Ground-state bootstrap of a soft mode with three components

On the whole of ℝ³, with ħ = 1, H = ½(p_x² + p_y² + p_z²) + V and
  V = −3(x² + y² + z²) + 0.1(x² + y² + z²)² − (x²y² + x²z² + y²z²) + 0.1(x² + y² + z²)³ + x².
Bound the ground energy E₀ on both sides.

Bounds, including derived ones, are rounded outwards (lower ones down, upper ones up). Widths, growth factors and percentages come from the printed numbers, and keep two significant digits.

Expanded, V = 0.1x⁶ + 0.3x⁴y² + 0.3x⁴z² + 0.3x²y⁴ + 0.6x²y²z² + 0.3x²z⁴ + 0.1y⁶ + 0.3y⁴z² + 0.3y²z⁴ + 0.1z⁶ + 0.1x⁴ − 0.8x²y² − 0.8x²z² + 0.1y⁴ − 0.8y²z² + 0.1z⁴ − 2x² − 3y² − 3z². The ground state is invariant under z → −z, y → −y, x → −x and (y, z) → (z, y). The partial derivatives of V are
  V_x = 0.6x⁵ + 1.2x³y² + 1.2x³z² + 0.6xy⁴ + 1.2xy²z² + 0.6xz⁴ + 0.4x³ − 1.6xy² − 1.6xz² − 4x
  V_y = 0.6x⁴y + 1.2x²y³ + 1.2x²yz² + 0.6y⁵ + 1.2y³z² + 0.6yz⁴ − 1.6x²y + 0.4y³ − 1.6yz² − 6y
  V_z = 0.6x⁴z + 1.2x²y²z + 1.2x²z³ + 0.6y⁴z + 1.2y²z³ + 0.6z⁵ − 1.6x²z − 1.6y²z + 0.4z³ − 6z
Stationarity, ⟨[H, O]⟩ = 0, gives
  O = xp_x: ⟨p_x²⟩ = 0.6⟨x⁶⟩ + 1.2⟨x⁴y²⟩ + 1.2⟨x⁴z²⟩ + 0.6⟨x²y⁴⟩ + 1.2⟨x²y²z²⟩ + 0.6⟨x²z⁴⟩ + 0.4⟨x⁴⟩ − 1.6⟨x²y²⟩ − 1.6⟨x²z²⟩ − 4⟨x²⟩
  O = yp_y: ⟨p_y²⟩ = 0.6⟨x⁴y²⟩ + 1.2⟨x²y⁴⟩ + 1.2⟨x²y²z²⟩ + 0.6⟨y⁶⟩ + 1.2⟨y⁴z²⟩ + 0.6⟨y²z⁴⟩ − 1.6⟨x²y²⟩ + 0.4⟨y⁴⟩ − 1.6⟨y²z²⟩ − 6⟨y²⟩
So E₀ = ⟨ε⟩, with ε = 0.4x⁶ + 1.2x⁴y² + 1.2x⁴z² + 1.2x²y⁴ + 2.4x²y²z² + 1.2x²z⁴ + 0.4y⁶ + 1.2y⁴z² + 1.2y²z⁴ + 0.4z⁶ + 0.3x⁴ − 2.4x²y² − 2.4x²z² + 0.3y⁴ − 2.4y²z² + 0.3z⁴ − 4x² − 6y² − 6z².

Every state has ⟨O†O⟩ ≥ 0, and the ground state also has ⟨O†[H, O]⟩ ≥ 0, as O cannot lower its energy. For O = ∂_x + W, with a polynomial W, these are ⟨P⟩ ≥ 0 and ⟨N⟩ ≥ 0, where
  P = xV_x + W² − W_x, N = ½V_xx − 2WV_x + 0.5|∇W|², and likewise in the other variables.

From below:
  O = ∂_x − 0.6x + 0.4x³ + 0.3xy² + 0.3xz²: P₁ = 0.76x⁶ + 1.44x⁴y² + 1.44x⁴z² + 0.69x²y⁴ + 1.38x²y²z² + 0.69x²z⁴ − 0.08x⁴ − 1.96x²y² − 1.96x²z² − 4.84x² − 0.3y² − 0.3z² + 0.6
  O = ∂_y − 0.8y + 0.1x²y + 0.4y³ + 0.2yz²: P₂ = 0.61x⁴y² + 1.28x²y⁴ + 1.24x²y²z² + 0.76y⁶ + 1.36y⁴z² + 0.64y²z⁴ − 1.76x²y² − 0.24y⁴ − 1.92y²z² − 0.1x² − 6.56y² − 0.2z² + 0.8
  O = ∂_z − 0.8z + 0.1x²z + 0.2y²z + 0.4z³: P₃ = 0.61x⁴z² + 1.24x²y²z² + 1.28x²z⁴ + 0.64y⁴z² + 1.36y²z⁴ + 0.76z⁶ − 1.76x²z² − 1.92y²z² − 0.24z⁴ − 0.1x² − 0.2y² − 6.56z² + 0.8
  ε − 0.5P₁ − 0.5P₂ − 0.5P₃ = 0.02x⁶ + 0.175x⁴y² + 0.175x⁴z² + 0.215x²y⁴ + 0.47x²y²z² + 0.215x²z⁴ + 0.02y⁶ + 0.2y⁴z² + 0.2y²z⁴ + 0.02z⁶ + 0.34x⁴ − 0.54x²y² − 0.54x²z² + 0.42y⁴ − 0.48y²z² + 0.42z⁴ − 1.48x² − 2.47y² − 2.47z² − 1.1
This equals −6.6 + Σ vᵀGv, where the positive pivots of G's Gaussian elimination show that it is a sum of squares:
  v = (z², y², x², 1), G = [0.42, 0.335, 0.217, −1.235; 0.335, 0.726, 0.523, −1.89; 0.217, 0.523, 0.4824, −1.4; −1.235, −1.89, −1.4, 5.5], pivots ≈ 0.42, 0.46, 0.10, 0.034
  v = (xz², xy², x³, x), G = [0.1896, 0.1379, 0.026, −0.487; 0.1379, 0.1304, 0.014, −0.394; 0.026, 0.014, 0.02, −0.0712; −0.487, −0.394, −0.0712, 1.32], pivots ≈ 0.19, 0.030, 0.016, 0.0089
  v = (yz², y³, x²y, y), G = [0.2564, 0.0669, 0.169, −0.575; 0.0669, 0.02, 0.0423, −0.153; 0.169, 0.0423, 0.147, −0.399; −0.575, −0.153, −0.399, 1.31], pivots ≈ 0.26, 0.0025, 0.034, 0.0028
  v = (z³, y²z, x²z), G = [0.02, −0.0282, 0.0127; −0.0282, 0.0662, −0.0719; 0.0127, −0.0719, 0.123], pivots ≈ 0.020, 0.026, 0.0047
Hence E₀ ≥ −6.6.

From above:
  O = ∂_x + 1.4x + 0.05xy² + 0.05xz²: N₄ = −0.06x⁶y² − 0.06x⁶z² − 0.12x⁴y⁴ − 0.24x⁴y²z² − 0.12x⁴z⁴ − 0.06x²y⁶ − 0.18x²y⁴z² − 0.18x²y²z⁴ − 0.06x²z⁶ − 1.68x⁶ − 3.4x⁴y² − 3.4x⁴z² − 1.52x²y⁴ − 3.04x²y²z² − 1.52x²z⁴ + 0.38x⁴ + 6.685x²y² + 6.685x²z² + 0.30125y⁴ + 0.6025y²z² + 0.30125z⁴ + 11.8x² − 0.73y² − 0.73z² − 1.02
  O = ∂_y + 1.3y − 0.05x²y: N₅ = 0.06x⁶y² + 0.12x⁴y⁴ + 0.12x⁴y²z² + 0.06x²y⁶ + 0.12x²y⁴z² + 0.06x²y²z⁴ − 1.72x⁴y² − 3.08x²y⁴ − 3.28x²y²z² − 1.56y⁶ − 3.12y⁴z² − 1.56y²z⁴ + 0.30125x⁴ + 5.365x²y² + 0.6x²z² + 0.46y⁴ + 5.96y²z² + 0.3z⁴ − 0.865x² + 16.2y² − 0.8z² − 2.155
  O = ∂_z + 1.3z − 0.05x²z: N₆ = 0.06x⁶z² + 0.12x⁴y²z² + 0.12x⁴z⁴ + 0.06x²y⁴z² + 0.12x²y²z⁴ + 0.06x²z⁶ − 1.72x⁴z² − 3.28x²y²z² − 3.08x²z⁴ − 1.56y⁴z² − 3.12y²z⁴ − 1.56z⁶ + 0.30125x⁴ + 0.6x²y² + 5.365x²z² + 0.3y⁴ + 5.96y²z² + 0.46z⁴ − 0.865x² − 0.8y² + 16.2z² − 2.155
  −ε − 0.3N₄ − 0.3N₅ − 0.3N₆ = 0.104x⁶ + 0.336x⁴y² + 0.336x⁴z² + 0.18x²y⁴ + 0.48x²y²z² + 0.18x²z⁴ + 0.068y⁶ + 0.204y⁴z² + 0.204y²z⁴ + 0.068z⁶ − 0.59475x⁴ − 1.395x²y² − 1.395x²z² − 0.618375y⁴ − 1.35675y²z² − 0.618375z⁴ + 0.979x² + 1.599y² + 1.599z² + 1.599
This equals 1.4 + Σ vᵀGv:
  v = (x², 1), G = [0.10125, −0.1155; −0.1155, 0.199], pivots ≈ 0.10, 0.067
  v = (xz², xy², x³, x), G = [0.0488, 0.0472, 0.068, −0.2395; 0.0472, 0.0488, 0.068, −0.2395; 0.068, 0.068, 0.104, −0.348; −0.2395, −0.2395, −0.348, 1.21], pivots ≈ 0.049, 0.0031, 0.0077, 0.0051
  v = (yz², y³, x²y, y), G = [0.0734, 0.06535, 0.0964, −0.339375; 0.06535, 0.068, 0.0656, −0.3091875; 0.0964, 0.0656, 0.2, −0.458; −0.339375, −0.3091875, −0.458, 1.599], pivots ≈ 0.073, 0.0098, 0.032, 0.0022
  v = (z³, y²z, x²z, z), G = [0.068, 0.0653, 0.0656, −0.3091875; 0.0653, 0.0733, 0.0964, −0.339; 0.0656, 0.0964, 0.2, −0.458; −0.3091875, −0.339, −0.458, 1.599], pivots ≈ 0.068, 0.011, 0.031, 0.0027
Hence E₀ ≤ −1.4.

Give weight 1 to x, y and z and weight 3 to each momentum. Both conditions, for all O up to a total weight, and stationarity, for products of two such O, form a semidefinite program in the moments. Its least and greatest ⟨H⟩ bound E₀, and its duals are checked exactly. The width between the bounds is relative to the zero-point energy, E₀ − min V ≈ 3.81.

constraints | free moments | lower | upper | width | seconds
⟨V⟩ with position moments only | 12 | −8.3520 | none | — | 0.03
weight 3, without ⟨O†[H, O]⟩ ≥ 0 | 12 | −6.32 | none | — | 0.06
weight 3 (23 operators) | 16 | −6.32 | −1.81 | 1.2 | 0.1
weight 4 (47 operators) | 34 | −4.82 | −2.69 | 0.56 | 0.2
weight 5 (86 operators) | 59 | −4.628 | −3.92 | 0.19 | 0.7
weight 6 (150 operators) | 93 | −4.5424 | −4.19 | 0.092 | 2
weight 7 (249 operators) | 145 | −4.53970 | −4.448 | 0.024 | 9
weight 8 (393 operators) | 217 | −4.539573 | −4.528 | 0.0030 | 55

Trial states give E₀ ≤ −4.24 (Hartree product) and E₀ ≤ −4.539544 (34 oscillator states a variable). The bootstrap's upper bound passes the first at weight 7.

With constraints left out at weight 6, each bound's distance from the opposite end of the best interval, [−4.539573, −4.539544], grows by the factor in brackets:

restriction | lower | upper
momenta appear in no product | −4.84 (×110) | −2.03 (×7.2)
no product of two momenta | −4.5495 (×3.5) | −4.11 (×1.2)
⟨O†O⟩ only without momenta | −5.85 (×460) | −3.78 (×2.2)
⟨O†[H, O]⟩ ≥ 0 only to weight 5, stationarity kept | −4.5424 (×1.0) | −4.12 (×1.2)
no O of weight 6 acts on y or z | −4.619 (×28) | −3.96 (×1.7)

The same constraints bound other means. The further columns are uncertified.

mean of | certified at weight 6 | a loose optimum at weight 3, without ⟨O†[H, O]⟩ ≥ 0 | Hartree product state
x² | [0.49, 0.61] | 0.6948 | 0.47
y² | [1.20, 1.38] | 1.49 | 1.25
x²y² | [0.588, 0.639] | 1.04 | 0.59
y²z² | [1.16, 1.65] | 2.23 | 1.57
x⁴ | [0.58, 0.83] | 0.4827 | 0.51
p_x² | [0.632, 0.730] | 0.67 | 0.65

The loose optimum has ⟨x⁴⟩/⟨x²⟩² = 1.00, as if |x| took a single value, while the true ratio is in [1.5, 3.5]. The covariance of x² and y² is in [−0.26, 0.06], which leaves its sign open. A Gaussian with variances 0.35, 0.14 and 0.14, centred at (0, −1.1, 1.1), gives E₀ ≤ −3.800, above the best upper bound by 19% of the zero-point energy.